Quantum free energy of scalar vibrations on a two-dimensional net with coordination 2, 3 and 4 at T = 1/8

The infinite net has sites A, B, C and D in each cell (r₁,r₂). The bonds are A–B, A–D(−1,0), B–C, B–D, C–C(0,1), C–D and their translates, where a bare letter means cell 0. Each site has one displacement u, with mass 1 on A, B, D and 2 on C. Bonds have energy ½κ(u − u′)², with κ = 1 on every bond. With ħ and Boltzmann's constant 1, bound W, the excess of the quantum over the classical free energy per mode.

Bounds are rounded outwards (lower ones down, upper ones up), and the gaps between them come from the printed numbers. The factor by which the site weights grow is rounded up to a multiple of 1/2.

W is the mean of g = T ln(sinh y/y), y = 4√x, over the eigenvalues x = ω² of D, the matrix of force constants with each row divided by the mass of its site. As a sum of T ln(1 + x/ν²) over Matsubara frequencies ν, g(x) has derivatives of alternating sign. The absolute entries of D map the site weights (3, 4, 2, 4) to (14, 21, 10, 21), at most 11/2 times as much, so x ≤ 11/2.

Site A has two springs to mass 1, so Dᵢᵢ = 2 and (D²)ᵢᵢ = 2² + 2×1 = 6.
Each of the two sites B and D has one spring to mass 2 and two springs to mass 1, so Dᵢᵢ = 3 and (D²)ᵢᵢ = 3² + 1/2 + 2×1 = 23/2.
Site C has two springs to mass 2 and two springs to mass 1, so Dᵢᵢ = 2 and (D²)ᵢᵢ = 2² + 2×1/4 + 2×1/2 = 11/2.

For k = 0, 1, …, the moments mₖ = ⟨xᵏ⟩ begin 1, 5/2, 69/8, 133/4, 4323/32, 9055/16, 154857/64, 335975/32. The means of (11/2 − x)xᵏ begin 3, 41/8, 227/16, 1529/32, 11333/64, 44353/64.

A Gauss, Radau or Lobatto rule replaces the spectrum by a few weighted nodes with the same moments up to order K, fixing none, one or both ends of x's range as nodes. The others are the roots of a polynomial that is orthogonal under the weight which vanishes at those ends. The rule integrates a Hermite interpolant of g, whose remainder has one sign, so rules with a node at 0 give lower bounds and the others upper bounds.
K = 1: Lobatto gives (6/11) g(0) + (5/11) g(11/2), so W ≥ 0.366.
   Gauss gives g(5/2), so W ≤ 0.474.
K = 2: Radau gives (19/69) g(0) + (50/69) g(69/20), so W ≥ 0.428.
   Radau gives (72/91) g(41/24) + (19/91) g(11/2) ≈ 0.2849 + 0.1683, so W ≤ 0.454.
K = 3: Lobatto gives 0.2089 g(0) + 0.6777 g(227/82) + (559/4928) g(11/2) ≈ 0 + 0.3445 + 0.0914, so W ≥ 0.4359.
   Gauss, from the roots of 152x² − 748x + 559, gives 0.4872 g(0.9189) + 0.512803 g(4.00214) ≈ 0.10942 + 0.33520, so W ≤ 0.4447.
K = 4: Radau, from the roots of 2236x² − 13044x + 15263, gives 0.1270 g(0) + 0.45437 g(1.6200) + 0.4186 g(4.214) ≈ 0 + 0.15735 + 0.28321, so W ≥ 0.4405.
   Radau, from the roots of 2086x² − 9041x + 5580, gives 0.41728 g(0.74538) + 0.53159 g(3.5888) + 0.051132 g(11/2) ≈ 0.0793 + 0.3229 + 0.0412, so W ≤ 0.4434.
K = 5: Lobatto, from the roots of 1488x² − 7838x + 7825, gives 0.1026 g(0) + 0.4123 g(1.338) + 0.4583 g(3.929) + 0.02683 g(11/2) ≈ 0 + 0.1238 + 0.2959 + 0.0216, so W ≥ 0.4413.
   Gauss, from the roots of 15508x³ − 113892x² + 221129x − 86145, gives 0.3062 g(0.5180) + 0.3607 g(2.451) + 0.3331 g(4.375) ≈ 0.0431 + 0.1684 + 0.2311, so W ≤ 0.4426.
K = 6: Radau, from the roots of 91888x³ − 769396x² + 1861880x − 1155917, gives 0.07092 g(0) + 0.331567 g(0.954219) + 0.32037 g(2.9498) + 0.277140 g(4.46918) ≈ 0 + 0.076714 + 0.170184 + 0.194972, so W ≥ 0.44187.
   Radau, from the roots of 141320x³ − 949646x² + 1632731x − 549030, gives 0.2664 g(0.4428) + 0.3366 g(2.101) + 0.38428 g(4.1760) + 0.01274 g(11/2) ≈ 0.03279 + 0.14084 + 0.25843 + 0.01027, so W ≤ 0.44233.

Gaps are relative to the last row's midpoint, W ≈ 0.442, and some odd K are skipped.
K | W ≥ | W ≤ | gap/W
6 | 0.44187 | 0.44233 | 0.10%
7 | 0.44197 | 0.44219 | 0.050%
8 | 0.442087 | 0.442161 | 0.017%
10 | 0.442120 | 0.442136 | 0.0036%
12 | 0.4421258 | 0.4421288 | 0.00068%
14 | 0.44212691 | 0.44212751 | 0.00014%
15 | 0.44212702 | 0.44212731 | 6.6×10⁻⁵%
These rules and 20 exact moments took 0.1 s. The Wigner–Kirkwood series begins 5/6 − 23/15 + 2432/405 − 46112/1575 ≈ −23.97, with growing terms. Over a range of T, K = 8 gives:
T | W ≥ | W ≤
1/2 | 0.188898 | 0.188899
1/4 | 0.312992 | 0.312993
1/8 | 0.442087 | 0.442161
1/16 | 0.54677 | 0.54746
1/32 | 0.6198 | 0.6217

The derivatives of √x and ln x alternate too, so the K = 15 rules put the zero-point energy per mode at 0.73756 ≤ ⟨ω⟩/2 ≤ 0.73841. For the classical free energy T⟨ln(ω/T)⟩ they give only the upper bound 0.2957, since the lower rule has a node at ω = 0.